One electron on the bare nuclei of C₄H₆S (SMILES C#CCCS)

The 11 nuclei of C₄H₆S are fixed by this idealized Z-matrix, in bohr and degrees:
C1
C2 C1 2.25
C3 C2 2.8 C1 180
C4 C3 2.9 C2 113
S5 C4 3.45 C3 113 C2 70
H6 C1 2 C2 180
H7 C3 2.05 C2 108 C4 −120
H8 C3 2.05 C2 110 C4 125
H9 C4 2.05 C3 111 C2 −50
H10 C4 2.05 C3 109 C2 −170
H11 S5 2.55 C4 97 C3 −60
One nonrelativistic electron in ℝ³ has H = −½Δ − Σ Zᵢ/rᵢ in atomic units. We enclose the deepest levels of this ion, C₄H₆S⁴⁵⁺.

Bounds are rounded outwards (lower ones down, upper ones up). Percentages come from the printed numbers.

Near a nucleus Z, the other 10 attract by Φ + U₁ + U₂ + …, where the multipole Uₗ has the angular mean square (Mₗrˡ)²/(2l+1), so M₁ is the field. Its 1s level should be near e = −Z²/2 − Φ. Distances are shown rounded, but all sums use them unrounded.
S5: Φ = 6/7.77 + 6/6.30 + 6/5.30 + 6/3.45 + 1/9.33 + 1/7.07 + 1/5.62 + 1/4.49 + 1/4.52 + 1/2.55 ≈ 5.858, so e ≈ −133.858. The fields, 0.50 from C4, 0.21 from C3, 0.15 from H11, 0.15 from C2 and 6 more, combine to M₁ = 1.05; M₂ = 0.182 and M₃ = 0.054.

Cutting space into disjoint balls and their exterior, with Neumann conditions, lowers every level. For a nucleus alone in a ball of radius d, the slopes of hydrogen's regular s and p solutions at Zd give floors, in units of Z²: S (d = 1) has its first two levels above −0.501×256 and −0.126×256; C (d = 0.7) has no level under −0.522×36; H (d = 0.6) has no level under −2.557. In S5's ball the others attract by at most Σ Z/(distance − 1) ≈ 6/6.77 + 6/5.30 + 6/4.30 + 6/2.45 + 1/8.33 + 1/6.07 + 1/4.62 + 1/3.49 + 1/3.52 + 1/1.55, which rounds up to 7.6. The exterior's potential is harmonic, so it is lowest on some ball's surface. For each ball, here are that attraction, the floors under its first two levels, and the floor under the potential on its surface.
ball | others | first | second | surface
C1 | 10.2 | −29.0 | – | −18.8
C2 | 12.6 | −31.4 | – | −21.2
C3 | 12.9 | −31.7 | – | −21.5
C4 | 13.5 | −32.3 | – | −22.1
S5 | 7.6 | −135.9 | −39.9 | −23.6
H11 (the worst H) | 14.2 | −16.8 | – | −15.9
So at most one level lies under ρ = −39.9, set by S5's second level, and the ground energy is at least −135.9, against −1058 for the united atom. The balls tried give no ρ a full hartree above the 1s levels of C, so those aren't enclosed.

With that count, Temple's lower bound lies about σ²/(−39.9 − e) under the energy of a trial function with variance σ². A plain 1s has σ² ≈ M₁²/Z² + 9M₂²/2Z⁴ + 45M₃²/Z⁶. The factor 1 + Σ Uₗ(1/(lZ²) + r/((l+1)Z)), over l ≤ L, cancels those multipoles and gains about 9M₁²/4Z⁴ + 15M₂²/2Z⁶ + 525M₃²/8Z⁸.
S5: σ² ≈ 1.05²/256 + 0.182²/14564 + 0.054²/372827 ≈ 0.0043, and with every remainder bounded it is at most 0.0043, costing 0.0043/94.0 = 4.6×10⁻⁵. Polarizing gains 3.8×10⁻⁵ + 1.5×10⁻⁸ + 4.5×10⁻¹¹, and leaves σ² ≤ 2.5×10⁻⁶, 1.9×10⁻⁸, 1.1×10⁻⁸ for L = 1, 2, 3.

Temple's and Ritz's bounds take 0.1 s of interval arithmetic. The table has the level's enclosure without polarization, its widths before rounding as L grows, and the best enclosure.
level | near | L=0 | widths at L=1, 2, 3 | best | width/Φ
1 | S5 | [−133.857956, −133.857909] | 3×10⁻⁸, 2×10⁻¹⁰, 1×10⁻¹⁰ | [−133.857946807, −133.857946806] | 2×10⁻⁸%

To more digits S5's e is in [−133.8579091, −133.8579090], so level 1 lies between 3.77×10⁻⁵ and 3.79×10⁻⁵ below it. The balls' −135.9 was 1.5% too low.